A lower bound from overlapping impurity models for a 12-site piece of the triangular lattice in the attractive Hubbard model

The sites, with one orbital each, lie on a triangular grid:

     1
   2   3   4
 5   6       7   8
       9  10  11
            12

The 18 nearest-neighbour bonds are 1–2–3–4, 5–6, 7–8, 9–10–11–12, 1–3, 2–5, 2–6, 3–6, 4–7, 6–9, 7–10, 7–11, 8–11 and 10–12. The Hamiltonian is H = −t Σ hᵢⱼ + U Σ nᵢ↑nᵢ↓, where hᵢⱼ = Σσ (c†ᵢσ cⱼσ + h.c.) hops along a bond. Here t = −1 and U = −3, so energies are in units of |t|.

We bound E₀, the lowest energy of this finite lattice model with 12 electrons, by writing H as small impurity models plus free electrons.

Bounds are rounded outwards (lower ones down, upper ones up). Gaps and their percentages come from the printed numbers.

The one-electron levels are −2.303, −1.618 (twice), −1.473, −1.236, −0.463, 0, 0.618 (twice), 1.303, 2.935 and 3.236, so 12 free electrons close a shell below a gap of 0.463. The best determinant found gives −27.386 and a Lanczos vector of spin 0 over 853,776 determinants gives E₀ ≤ −28.599. The difference, 1.213, serves as the correlation energy.

Let P be the spin-summed density matrix of free electrons at a temperature τ. For τ = 0.5, the best of seven tried for single sites, the chemical potential is −0.24 and the occupations, each rounded from its full value, are 1.97, 1.88 (×2), 1.84, 1.76, 1.21, 0.76, 0.30 (×2), 0.09 and under 0.01 (×2). In P, site i is tied to just one other orbital, its bath fᵢ ∝ Σ Pᵢⱼcⱼ over j ≠ i. Since −3n↑n↓ = −1.5(n − 1)² − 1.5(n − 1), we take from H, for each site, the two-orbital piece −1.5(nᵢ − 1)² − vΣσ(c†ᵢσfᵢσ + h.c.) + a(nᵢ − 1) + b(Σσ f†ᵢσfᵢσ − 1), with fᵢ normalized. What remains has no interaction, and the lowest energies of all the parts add up to a lower bound, although the fᵢ overlap. A piece's lowest energy is taken over all electron numbers. Below, fᵢ is row i of 100P, rounded and without its smallest entries, for the first of the equivalent sites; v, a and b are tuned; and the slack is the piece's mean in the symmetry-averaged trial state less its bound.

sites | fᵢ ∝ | v | a | b | energy ≥ | slack
1, 5, 8, 12 | −47c₂ − 46c₃ + 19c₅ + 15c₆ + 9c₄ + 9c₉ + 5c₇ − 4c₁₀ − 3c₁₁ | 0.4 | −0.01 | −0.05 | −1.8505 | 0.106
2, 11 | −47c₁ − 47c₅ − 35c₃ − 35c₆ + 10c₄ + 10c₉ − 4c₁₁ + 3c₇ − 3c₈ + 3c₁₀ − 3c₁₂ | 0.68 | −0.13 | 0.06 | −2.3353 | 0.083
3, 6, 7, 10 | −51c₄ − 46c₁ − 35c₂ − 31c₆ + 15c₅ + 6c₁₀ + 5c₈ − 4c₁₂ + 3c₁₁ | 0.68 | −0.05 | 0.03 | −2.3090 | 0.121
4, 9 | −51c₃ − 51c₇ + 10c₂ + 10c₁₁ + 9c₁ + 9c₅ + 9c₈ + 9c₁₂ + 8c₉ | 0.4 | 0.08 | 0.01 | −1.8582 | 0.087

The 12 pieces add up to at least −25.025. H's one-body matrix less theirs has eigenvalues e = −0.9520, −0.4103, −0.3540, −0.3451, −0.1936, −0.1906, −0.1886 (twice), −0.1806, 0.2098, 1.3823 and 1.6913, and the remainder is Σ e(n − 1) over those orbitals. With 12 electrons Σ e(n − 1) is at least −5.172, so E₀ ≥ −5.172 − 25.025 = −30.197. The 12 pieces' slacks add up to 1.248, which is 78% of the 1.598 between this and the upper bound. The pieces take so much hopping that the gap at the Fermi level shrinks from 0.463 to almost nothing in the remainder.

With P unrounded, τ sets how far the baths reach. A piece can also be a bond with its baths (orthogonalized to it and each other), any one-body terms and tuned shares of U. Each bound is found and verified in about 0.1 s for sites and 0.7 s for bonds, and gaps are shares of the correlation energy.

τ | neighbours' share of Σ Pᵢⱼ², i ≠ j | E₀ ≥ from 12 sites | gap | E₀ ≥ from 18 bonds | gap
0.1 | 81% | −30.762 | 178% | −29.480 | 73%
0.2 | 85% | −30.332 | 143% | −29.488 | 73%
0.3 | 87% | −30.253 | 136% | −29.465 | 71%
0.5 | 92% | −30.167 | 129% | −29.369 | 63%
0.7 | 95% | −30.195 | 132% | −29.304 | 58%
1 | 98% | −30.225 | 134% | −29.276 | 56%
2 | 99.8% | −30.328 | 143% | −29.335 | 61%

At τ = 1, the 30 connected triples with their baths (up to six orbitals, 47 s) give E₀ ≥ −28.878, a gap of 23%. Without baths, the bounds and gaps are −35.422 (562%) for sites, −33.786 (428%) for bonds, −31.528 (241%) for triples and −30.397 (148%) for connected sets of four. At best, −28.878 ≤ E₀ ≤ −28.599. At other U, the best of those temperatures give:

U | best determinant | E₀ ≤ | τ | E₀ ≥ from sites | gap | τ | E₀ ≥ from bonds | gap
−0.5 | −18.9983 | −19.0396 | 0.1 | −19.1573 | 285% | 0.1 | −19.0930 | 129%
−1 | −20.596 | −20.758 | 0.1 | −21.118 | 222% | 0.1 | −20.910 | 94%
−2 | −23.886 | −24.490 | 0.2 | −25.516 | 170% | 0.1 | −24.969 | 79%
−4 | −31.264 | −33.049 | 1 | −34.987 | 109% | 1 | −33.856 | 45%
−8 | −51.668 | −53.312 | 2 | −55.510 | 134% | 2 | −54.128 | 50%